Solvable potentials from below for a cosh-type well on the line

(a) A particle on the line has H = −d²/dx² + V with V = (1/2) cosh⁴x + 9 cosh²x (ħ²/2m = 1). E₀ < E₁ < … are its levels among even states. Bound the first levels from below, each by its own solvable potential, and enclose the spacing E₁ − E₀.
(b) As in (a), with V = cosh⁴x + 9 cosh²x.

Bounds are rounded outwards (lower ones down, upper ones up). Percentages and bounds on E₁ − E₀ come from the rounded numbers as printed.

(a) Put y = sech²x ∈ (0, 1], so that y′ = −2y tanh x, tanh²x = 1 − y and V = 1/(2y²) + 9/y.

By the min–max principle, V ≥ V₀ + C everywhere puts each level at least C above the matching level of V₀. The best V₀ can differ for each n.

Level n = 0. The Pöschl–Teller potential V₀ = −12y has levels eₙ = −(3 − 2n)² for n < 3/2, and a continuum from 0. Since
  y²(V − V₀ − 471/22) = 1/2 + 9y − 471y²/22 + 12y³ = (y − 11/12)²(13/22 + 12y) + 1/288 ≥ 0
min–max gives E₀ ≥ −9 + 471/22 = 273/22.

Level n = 1. The Pöschl–Teller potential V₀ = −30y has levels eₙ = −(5 − 2n)² for n < 5/2, and a continuum from 0. Since
  y²(V − V₀ − 275/8) = 1/2 + 9y − 275y²/8 + 30y³ = (y − 3/5)²(1/2 + 30y) + (9/8)(y − 8/15)² ≥ 0
min–max gives E₁ ≥ −9 + 275/8 = 203/8.

Level n = 2. The Pöschl–Teller potential V₀ = −56y has levels eₙ = −(7 − 2n)² for n < 7/2, and a continuum from 0. Since
  y²(V − V₀ − 381/8) = 1/2 + 9y − 381y²/8 + 56y³ = 56y(y − 9/20)² + (111/40)(y − 78/185)² + 31/4625 ≥ 0
min–max gives E₂ ≥ −9 + 381/8 = 309/8.

Upper bounds. The eigenvalues of H on any two-dimensional subspace, its Ritz values, lie above E₀ and E₁ in turn. Take φ = (sech x)^(9/2) and the orthogonal χ = (y − 9/10)φ. Matrix elements are taken as (g, Hh) = ∫(g′h′ + Vgh). Averaging over the normalized φ², ⟨yⁿ⁺¹⟩/⟨yⁿ⟩ = (2n + 9)/(2(n + 5)), so ⟨1/y²⟩ = 48/35, ⟨1/y⟩ = 8/7, ⟨y⟩ = 9/10, ⟨y²⟩ = 33/40 and ⟨y³⟩ = 429/560. Then
  (φ, Hφ) = ⟨1/(2y²) + 9/y + 81/4 − 81y/4⟩ = 24/35 + 72/7 + 81/4 − 729/40 = 3639/280
  (φ, Hχ) = ⟨−9/(20y²) − 38/(5y) − 369/40 + 1899y/40 − 117y²/4⟩ = −108/175 − 304/35 − 369/40 + 17091/400 − 3861/160 = 383/5600
  (χ, Hχ) = ⟨81/(200y²) + 639/(100y) + 281/400 − 24021y/400 + 949y²/10 − 169y³/4⟩ = 486/875 + 1278/175 + 281/400 − 216189/4000 + 31317/400 − 72501/2240 = 24613/56000
  ‖χ‖² = ⟨81/100 − 9y/5 + y²⟩ = 81/100 − 81/50 + 33/40 = 3/200
The Ritz values solve (E − 3639/280)(E − 24613/840) = 146689/470400, so E₀ ≤ 3553/168 − √((856/105)² + 146689/470400) < 12.98 and E₁ ≤ 3553/168 + √((856/105)² + 146689/470400) < 29.33.

So 12.40 ≤ E₀ ≤ 12.98 and 25.37 ≤ E₁ ≤ 29.33, which gives 12.39 ≤ E₁ − E₀ ≤ 16.93. Numerically (not certified) the levels are 12.938, 28.639 and 47.867, so the lower bounds 12.40, 25.37 and 38.62 miss by 3.4%, 21% and 59% of the first spacing.

(b) Put y = sech²x ∈ (0, 1], so that y′ = −2y tanh x, tanh²x = 1 − y and V = 1/y² + 9/y.

Level n = 0. The Pöschl–Teller potential V₀ = −63y/4 has levels eₙ = −(7/2 − 2n)² for n < 7/4, and a continuum from 0. Since
  y²(V − V₀ − 177/7) = 1 + 9y − 177y²/7 + 63y³/4 = (y − 5/6)²(27/28 + 63y/4) + (37/112)(1 − y) ≥ 0
min–max gives E₀ ≥ −49/4 + 177/7 = 365/28.

Level n = 1. The Pöschl–Teller potential V₀ = −42y has levels eₙ = −(6 − 2n)² for n < 3, and a continuum from 0. Since
  y²(V − V₀ − 85/2) = 1 + 9y − 85y²/2 + 42y³ = 42y(y − 11/20)² + (37/10)(y − 1/2)² + (3/40 − y/200) ≥ 0
min–max gives E₁ ≥ −16 + 85/2 = 53/2.

Level n = 2. The Pöschl–Teller potential V₀ = −72y has levels eₙ = −(8 − 2n)² for n < 4, and a continuum from 0. Since
  y²(V − V₀ − 57) = 1 + 9y − 57y² + 72y³ = 72y(y − 9/20)² + (39/5)(y − 93/260)² + 53/26000 ≥ 0
min–max gives E₂ ≥ −16 + 57 = 41.

Upper bounds. Take φ = sech⁵x and the orthogonal χ = (y − 10/11)φ. Averaging over the normalized φ², ⟨yⁿ⁺¹⟩/⟨yⁿ⟩ = 2(n + 5)/(2n + 11), so ⟨1/y²⟩ = 21/16, ⟨1/y⟩ = 9/8, ⟨y⟩ = 10/11, ⟨y²⟩ = 120/143 and ⟨y³⟩ = 112/143. Then
  (φ, Hφ) = ⟨1/y² + 9/y + 25 − 25y⟩ = 21/16 + 81/8 + 25 − 250/11 = 2413/176
  (φ, Hχ) = ⟨−10/(11y²) − 79/(11y) − 151/11 + 635y/11 − 35y²⟩ = −105/88 − 711/88 − 151/11 + 6350/121 − 4200/143 = 171/1573
  (χ, Hχ) = ⟨100/(121y²) + 680/(121y) + 641/121 − 9111y/121 + 1239y²/11 − 49y³⟩ = 525/484 + 765/121 + 641/121 − 91110/1331 + 148680/1573 − 5488/143 = 27315/69212
  ‖χ‖² = ⟨100/121 − 20y/11 + y²⟩ = 100/121 − 200/121 + 120/143 = 20/1573
The Ritz values solve (E − 2413/176)(E − 5463/176) = 29241/31460, so E₀ ≤ 179/8 − √((1525/176)² + 29241/31460) < 13.66 and E₁ ≤ 179/8 + √((1525/176)² + 29241/31460) < 31.10.

So 13.03 ≤ E₀ ≤ 13.66 and 26.50 ≤ E₁ ≤ 31.10, which gives 12.84 ≤ E₁ − E₀ ≤ 18.07. Numerically (not certified) the levels are 13.625, 30.317 and 51.005, so the lower bounds 13.03, 26.50 and 41.00 miss by 3.6%, 23% and 60% of the first spacing.